TM gap above band 6 of a hexagonal photonic crystal of round rods, with plane group p6mm

Light in the plane of an infinite crystal obeys −∇²E = (2πν)² εE, for the field perpendicular to the plane, where ν is 1 over the vacuum wavelength. The cell is spanned by two unit vectors 120° apart. With centres in fractional coordinates, ε = 12 in discs of radius 0.11 centred at (0.2, 0.4), (0.2, 0.8), (0.4, 0.2), (0.6, 0.8), (0.8, 0.2) and (0.8, 0.6); and ε = 2 elsewhere. Bound max ν₆(k) and min ν₇(k) over the Brillouin zone.

Bounds, including that on |k|, are rounded outwards (lower ones down, upper ones up). So are the percentages that bound gap/midgap, which come from the printed bounds on ν.

Wave vectors are listed in the reciprocal basis, so exp(2πi G·r) is periodic for integers G = (h, j), and |G|² = (4/3)[h² + hj + j²]. The discs fill f = 6×π×0.11²/(√3/2) ≈ 0.2634 of the cell. So ε has mean 4.634 and Fourier coefficients 10 × f F S, where F = 2J₁(x)/x at x = 2π|G| × radius, and S is the mean of exp(−2πi G·r) over the centres. These are the first few, with each entry calculated from unrounded values:

G | G² | x | F | S | coefficient
(1, 0) | 4/3 | 0.80 | 0.922 | −0.064 | −0.155
(1, 1) | 4 | 1.38 | 0.779 | −0.206 | −0.423
(2, 0) | 16/3 | 1.60 | 0.714 | −0.436 | −0.820
(2, 1) | 28/3 | 2.11 | 0.537 | 0.539 | 0.763
(3, 0) | 12 | 2.39 | 0.436 | −0.436 | −0.501
(2, 2) | 16 | 2.76 | 0.305 | 0.539 | 0.433
(3, 1) | 52/3 | 2.88 | 0.266 | −0.206 | −0.145

Write [g] for a function's matrix in the kept plane waves. Ritz's method, with [ε], gives upper bounds. By Cauchy–Schwarz, multiplication by a positive g is at least the operator that is [1/g]⁻¹ on those waves and 0 on the rest. Apply that to g = c − ε, with a constant c > 12. The omitted waves then decouple and see ε = c. So replacing [ε] by c − [1/g]⁻¹ gives lower bounds, so long as each omitted wave has |k + G|² ≥ cν².

Symmetry and time reversal leave 1/12 of the zone, a triangle with corners Γ = (0, 0), M = (1/2, 0) and K = (1/3, 1/3). There |k| ≤ 0.667, so c = (least omitted |G| − 0.667)²/0.83², rounded down, serves up to ν = 0.83. Where a coarse search puts the edges:

waves | next G² | c | ν₆ at K | ν₇ at Γ | time
13 | 16/3 | 3.91 | ≤ 0.699, no lower bound | ≤ 0.706, no lower bound | 4 ms
43 | 52/3 | 17.7 | [0.571, 0.610] | [0.633, 0.693] | 9 ms
121 | 48 | 56.9 | [0.5992, 0.6029] | [0.6781, 0.6834] | 29 ms
349 | 388/3 | 166 | [0.60174, 0.60239] | [0.68177, 0.68274] | 0.3 s

With 349 waves, the symmetry points and corners have:

k | vacuum ν² | ν₆ | ν₇
Γ | 0, 4/3 (×6) | [0.501, 0.503] | [0.681, 0.683]
M | 1/3 (×2), 1 (×2), 7/3 (×4) | [0.590, 0.591] | [0.777, 0.779]
K | 4/9 (×3), 16/9 (×3), 28/9 (×6) | [0.601, 0.603] | [0.745, 0.747]

The quadratic form is convex in k. So on a triangle, the top Ritz value in the centre's six lowest states is greatest at a corner, and bounds ν₆ from above. Five triangles give ν₆ ≤ 0.6131:

corners | its ν there
Γ, (1/4, 0), (1/6, 1/6) | 0.5090, 0.5656, 0.5791
(1/6, 1/6), (1/3, 1/12), (1/4, 1/4) | 0.5766, 0.5879, 0.5985
(1/4, 0), M, (1/6, 1/6) | 0.5665, 0.6068, 0.5780
(1/4, 1/4), (1/3, 1/12), K | 0.5965, 0.5914, 0.6096
(1/3, 1/12), M, K | 0.5907, 0.5949, 0.6131

For ν₇, take the lower-bound form, replace it by its tangent in k at the centre, and add a large penalty, of rank six, on its own six lowest states there. The least eigenvalue is then at most ν₇², and concave in k, so it's least at a corner. Five triangles give ν₇ ≥ 0.6760:

corners | its ν there
Γ, (1/8, 0), (1/12, 1/12) | 0.6760, 0.6911, 0.6935
(1/12, 1/12), (1/4, 0), (1/6, 1/6) | 0.6924, 0.7166, 0.7272
(1/8, 0), (1/4, 0), (1/12, 1/12) | 0.6913, 0.7170, 0.6934
(1/6, 1/6), M, K | 0.7205, 0.7657, 0.7291
(1/4, 0), M, (1/6, 1/6) | 0.7171, 0.7676, 0.7213

Now bisect the worst cell repeatedly, each half keeping its parent's bound if that is better.

triangles | max ν₆ ≤ | min ν₇ ≥ | gap/midgap ≥ | time
1 + 1 | 0.6306 | 0.6159 | not proved | 94 ms
5 + 5 | 0.6131 | 0.6760 | 9.7% | 0.6 s
20 + 20 | 0.6025 | 0.6817 | 12.3% | 2.4 s
80 + 20 | 0.6024 | 0.6817 | 12.3% | 4.0 s

So 0.6024 < ν < 0.6817 has no TM mode. Conversely ν₆ ≥ 0.60174 at K and ν₇ ≤ 0.68274 at Γ, which encloses both edges and limits the ratio to 12.7%. Before rounding, the cutoff's uncertainty in those two levels makes up nearly all of the enclosures' combined width. Those two Ritz states hold 94% and 44% of their electric energy where ε = 12.

TE modes fill this gap: band 4 runs from below 0.591 at M to above 0.701 at K.

With 151 waves and other sizes:

radius | max ν₆ | min ν₇
0.095 | [0.634, 0.641] | [0.727, 0.733]
0.105 | [0.609, 0.615] | [0.694, 0.701]
0.115 | [0.588, 0.593] | [0.658, 0.666]
0.125 | [0.571, 0.575] | [0.622, 0.630]

Raising ε anywhere lowers every frequency, so 0.615 < ν < 0.658 stays free of TM modes even if each radius errs independently by up to 0.005.